Rydberg blockade on a 14-site patch of the square lattice, at detuning Δ = 2

14 atoms sit on a square grid of spacing 1 (dots are empty):
  .  .  1  .  .  .
  .  .  2  3  .  4
  5  6  7  8  9 10
 11  . 12 13  .  .
  .  .  . 14  .  .
A radius of 2.1 blockades 37 pairs. No such pair may be doubly excited. In units of half the Rabi frequency, H = −Σ σˣᵢ − Δk on the allowed configurations, where k counts excited atoms and Δ = 2. Bound the lowest energy E₀.

Bounds, including those on Hψ/ψ, ⟨k⟩ and the cliques' levels, are rounded outwards (lower ones down, upper ones up). Widths come from the printed bounds.

Keeping the blockade only inside the cliques {1,2,3,7}, {4,9,10}, {5,6,11}, {8,12,13,14} enlarges the space, which can only lower the energy. Each clique is then a superatom whose drive grows as √size, with lowest level −(2 + √(4 + 4×4))/2 > −3.237 and −(2 + √(4 + 4×3))/2 = −3, so E₀ ≥ −2×3.237 − 2×3 = −12.474.

Off-diagonal elements are ≤ 0, so E₀ ≥ min Hψ/ψ for any ψ > 0 (Barta). The N(k) configurations with k excitations leave at most F(k) atoms free to be excited. Take ψ = 0.85ᵏ. Then Hψ/ψ (last column) is lowest for an excited set that leaves the most free:
k | N | such a set | its free atoms | F | −k/0.85 − 2k − 0.85F ≥
0 | 1 | {} | {1…14} | 14 | −11.9
1 | 14 | {1} | {4,5,6,8…14} | 10 | −11.68
2 | 54 | {1,4} | {5,6,8,11,12,13,14} | 7 | −12.31
3 | 76 | {1,4,5} | {8,12,13,14} | 4 | −12.93
4 | 36 | {1,4,5,8} | {} | 0 | −12.71
So this ψ gives E₀ ≥ −12.93. From above, ψ = 1.2ᵏ weights the rows by N×1.44ᵏ ≈ 1, 20.2, 112, 227, 155. The unrounded weights give ⟨k⟩ ≥ 2.999, so E₀ ≤ −(2 + 2/1.2)⟨k⟩ ≤ −10.99.

Now let ψ be any function of k. Barta gives E₀ ≥ −12.65 if every ratio r(k) = ψ(k+1)/ψ(k) has F(k)r(k) ≤ 12.65 − 2k − k/r(k−1). Rounding each down:
  r(0) = 12.65/14 → 0.903
  r(1) = (12.65 − 2 − 1/0.903)/10 → 0.954
  r(2) = (12.65 − 4 − 2/0.954)/7 → 0.936
  r(3) = (12.65 − 6 − 3/0.936)/4 → 0.861
and finally 12.65 − 8 − 4/0.861 ≈ 0.0042 ≥ 0. This is a tridiagonal eigenproblem with squared off-diagonals (k+1)F(k) = 14, 20, 21, 16. Rayleigh's upper bound replaces F(k) by its mean (k+1)N(k+1)/N(k), giving 14, 2²×54/14 ≈ 15.4, 3²×76/54 ≈ 12.7, 4²×36/76 ≈ 7.58.

Or each excited atom brings its own factor:
atoms | neighbours | factor | true occupation ≈
1, 14 | 1: {2,3,7} | 1.04 | 0.52
4, 11 | 4: {3,9,10} | 1.04 | 0.30
5, 10 | 5: {6,7,11} | 1.04 | 0.35
2, 13 | 2: {1,3,6,7,8,12} | 0.81 | 0.17
6, 9 | 6: {2,5,7,8,11,12} | 0.81 | 0.10
3, 12 | 3: {1,2,4,7,8,9,13} | 0.81 | 0.05
7, 8 | 7: {1,2,3,5,6,8,9,12,13} | 0.66 | 0.03
Of the 181 configurations, none is worse than the first of these three:
  none excited, all free: −6×1.04 − 6×0.81 − 2×0.66 ≥ −12.420
  {1,4,5,8} excited, none free: −8 − 3/1.04 − 1/0.66 ≥ −12.400
  {1,4,8,11} excited, none free: −8 − 3/1.04 − 1/0.66 ≥ −12.400
So E₀ ≥ −12.420, against −12.93 with one factor.

Barta's and Rayleigh's bounds, each optimized separately, with parameters counted after symmetry and widths relative to the 3.4268 that driving provably gains below −8:
  ψ(k), from the two tridiagonal eigenvalues (4 parameters): [−12.6479, −11.0233], 47%
  a factor per excited atom (7 parameters): [−12.4012, −11.3677], 30%
  × a function of k (10 parameters): [−12.0851, −11.3711], 21%
  × a factor per free atom (16 parameters): [−11.6478, −11.4223], 6.6%
  × pair factors at distance 2 in the blockade graph (34 parameters): [−11.5766, −11.4245], 4.4%
  eigenvector (all 181 configurations): [−11.4269, −11.4268]

Elsewhere ψ(k) gives [−2.92, −2.71] at Δ = −4, [−7.49, −6.28] at Δ = 0 and [−80.79, −80.37] at Δ = 20. For large Δ the ends approach −4Δ − 16/Δ and −4Δ − 7.58/Δ.